Anderson's cluster bound for the three-state quantum Potts model on the infinite body-centred cubic lattice

Each site is bonded to its eight nearest neighbours. Each site has one of three colours. A bond with equal colours has energy J, and each change of one site's colour has amplitude −h. Enclose the ground-state energy per site, e₀, for
  (a) J = −3; h = 6
  (b) J = −3; h = 10

Bounds are rounded outwards (lower ones down, upper ones up). Percentages come from the rounded numbers as printed.

(a) The lattice contains a square, with bonds 1–2, 1–4, 2–3, 3–4. Let K be the same model on this cluster, with J = −6; h = 3. Its couplings total ΣJ = −24, Σh = 12, which is what H has for 2 sites, counting half of each bond at a site. The lattice's symmetries reach every site and every bond, so all copies of K add up to a multiple of H. Hence e₀ is at least K's lowest level divided by that number of sites.

No off-diagonal element is positive, so by Perron–Frobenius some ground state is nonnegative and has every symmetry. Up to the site permutations (1 2 3 4) and (1 3), and renaming the colours, the amplitudes (with their weights) are ψ₁ on AAAA (3), ψ₂ on AAAB (24), ψ₃ on AABB (12), ψ₄ on AABC (24), ψ₅ on ABAB (6), ψ₆ on ABAC (12). The weight w counts the configurations that share an amplitude. K is symmetric for the squared norm Σ wψ², and ⟨K⟩ = Σ wψ(Kψ)/Σ wψ². On the amplitudes, K acts as
  (Kψ)₁ = −24ψ₁ − 24ψ₂
  (Kψ)₂ = −3ψ₁ − 15ψ₂ − 6ψ₃ − 6ψ₄ − 3ψ₅ − 3ψ₆
  (Kψ)₃ = −12ψ₂ − 12ψ₃ − 12ψ₄
  (Kψ)₄ = −6ψ₂ − 6ψ₃ − 12ψ₄ − 6ψ₆
  (Kψ)₅ = −12ψ₂ − 12ψ₆
  (Kψ)₆ = −6ψ₂ − 12ψ₄ − 6ψ₅
For any positive ψ, the lowest level is a weighted average of the entry-by-entry ratios Kψ/ψ, as the overlap of ψ with that nonnegative ground state shows. So the least ratio is a lower bound (Barta). ψ = (65, 28, 25, 18, 15, 14) gives Kψ = (−2232, −960, −852, −618, −504, −474), so e₀ ≥ (−2232/65)/2 = −1116/65 ≥ −17.1693.

For an upper bound, give every site the unnormalized amplitudes (1, 1, 1). Two colours agree with probability 1/3, and the operator that sums all changes of a site's colour has the mean 2. With 4 bonds per site, e₀ ≤ −12·(1/3) − 6·2 = −16.

Hence −17.1693 ≤ e₀ ≤ −16, a gap of 9.7% of the trial energy's depth below the spectrum's mean (at −4).

(b) The lattice contains a square, with bonds 1–2, 1–4, 2–3, 3–4. Let K be the same model on this cluster, with J = −6; h = 5. Its couplings total ΣJ = −24, Σh = 20, which is what H has for 2 sites.

Now
  (Kψ)₁ = −24ψ₁ − 40ψ₂
  (Kψ)₂ = −5ψ₁ − 17ψ₂ − 10ψ₃ − 10ψ₄ − 5ψ₅ − 5ψ₆
  (Kψ)₃ = −20ψ₂ − 12ψ₃ − 20ψ₄
  (Kψ)₄ = −10ψ₂ − 10ψ₃ − 16ψ₄ − 10ψ₆
  (Kψ)₅ = −20ψ₂ − 20ψ₆
  (Kψ)₆ = −10ψ₂ − 20ψ₄ − 10ψ₅
ψ = (99, 62, 60, 49, 42, 41) gives Kψ = (−4856, −3054, −2940, −2414, −2060, −2020), so e₀ ≥ (−2020/41)/2 = −1010/41 ≥ −24.6342.

For an upper bound, give every site the unnormalized amplitudes (1, 1, 1). Two colours agree with probability 1/3, and the operator that sums all changes of a site's colour has the mean 2. With 4 bonds per site, e₀ ≤ −12·(1/3) − 10·2 = −24.

Hence −24.6342 ≤ e₀ ≤ −24, a gap of 3.2% of the trial energy's depth below the spectrum's mean (at −4).